A spin-1 Coulomb problem with Rashba coupling

In effective atomic units, H = ½p² + (S_xp_y − S_yp_x) − 1/r, with spin-1 matrices S. Enclose E, the second level with J_z = L_z + S_z = 0, in the 2D continuum.

Bounds are rounded outwards (lower ones down, upper ones up), and each ε up to which W ≥ 0 is proved is rounded down. Gaps and percentages come from the printed numbers.

Without the attraction, H₀ has the lowest band ½p² − √(p_y² + p_x²). Its minimum is at |p| = 1, where the energy is E₀ = −1²/2 = −0.5.

Giving 0.195p² to the attraction puts its second level in this sector, n = 3/2, at −(2/9)/0.39. Then the band of H₀ − 0.195p² starts at −1²/1.22 = −50/61. Together, E ≥ −1.3895.

To prove E ≥ ε, show that H − ε has at most one negative eigenvalue. For a share t of the kinetic energy, write H − ε = [t(p² + λ²)/2 − 1/r] + W. The bracket is diagonal in the Sturmians, which are Coulomb functions with the common exponent λ and ⟨1/r⟩ = 1. Its entries are tλn − 1, with n = radial nodes + |m| + ½, so only the first few are negative. If W ≥ 0, then W ≥ WP(PWP)⁻¹PW for any projector P (Aronszajn), and with P on a few Sturmians that leaves a finite matrix.

Now P takes all Sturmians with n ≤ N. The upper bound is Rayleigh–Ritz's in the same shells, with its own λ, and both are checked in interval arithmetic.
N | functions | λ | t | lower | upper | gap/binding | seconds, given λ
3/2 | 4 | 1.5 | 0.33 | −1.12 | −0.22 | 2.6 | 0.008
5/2 | 7 | 1.5 | 0.26 | −0.98 | −0.69 | 0.84 | 0.008
9/2 | 13 | 1.2 | 0.26 | −0.869 | −0.828 | 0.12 | 0.008
13/2 | 19 | 1.2 | 0.25 | −0.8492 | −0.8450 | 0.012 | 0.008
19/2 | 28 | 1.2 | 0.25 | −0.847166 | −0.847066 | 2.9e-4 | 0.008
27/2 | 40 | 1.2 | 0.25 | −0.84712320 | −0.84712268 | 1.5e-6 | 0.01
39/2 | 58 | 1.2 | 0.25 | −0.84712299280 | −0.84712299264 | 4.6e-10 | 0.01
The binding energy obeys 0.34712299264 ≤ E₀ − E ≤ 0.34712299280, and relative gaps use its lower end. The earlier lower bound falls short of the best upper one by 156% (shared kinetic energy).

At N = 19/2 and λ = 1.2, a small t leaves more Sturmians with tλn < 1, and a large t makes W ≥ 0 fail sooner:
t | 1/(tλ) | W ≥ 0 is proved up to ε = | lower
0.03 | 27.8 | −0.5371 | none found
0.06 | 13.9 | −0.5752 | none found
0.1 | 8.33 | −0.6276 | −0.8484
0.25 | 3.33 | −0.8467 | −0.847166
0.5 | 1.67 | −1.3600 | −1.361

The best Ritz function's moments (uncertified) are ⟨1/r⟩ ≈ 0.596, ⟨r⟩ ≈ 2.30 and ⟨S_xp_y − S_yp_x⟩ ≈ −1.10. The weights of abs(m) = 0 and 1 are 0.5492 and 0.4508.

Other levels, bounded the same way:
sector | level | lower | upper | level − E ≥ | ≤
J_z = 1 | 1 | −2.53481 | −2.53478 | −1.68769 | −1.68765
J_z = 2 | 1 | −0.97428 | −0.97427 | −0.12716 | −0.12714
J_z = 0 | 1 | −2.88286 | −2.88284 | −2.03574 | −2.03571

Varying a factor on the coupling:
factor | E₀ | binding at least | at most
0.3 | −0.045 | 0.25399 | 0.25400
0.7 | −0.245 | 0.31321 | 0.31323
1 | −0.5 | 0.34712 | 0.34713
1.4 | −0.98 | 0.38022 | 0.38023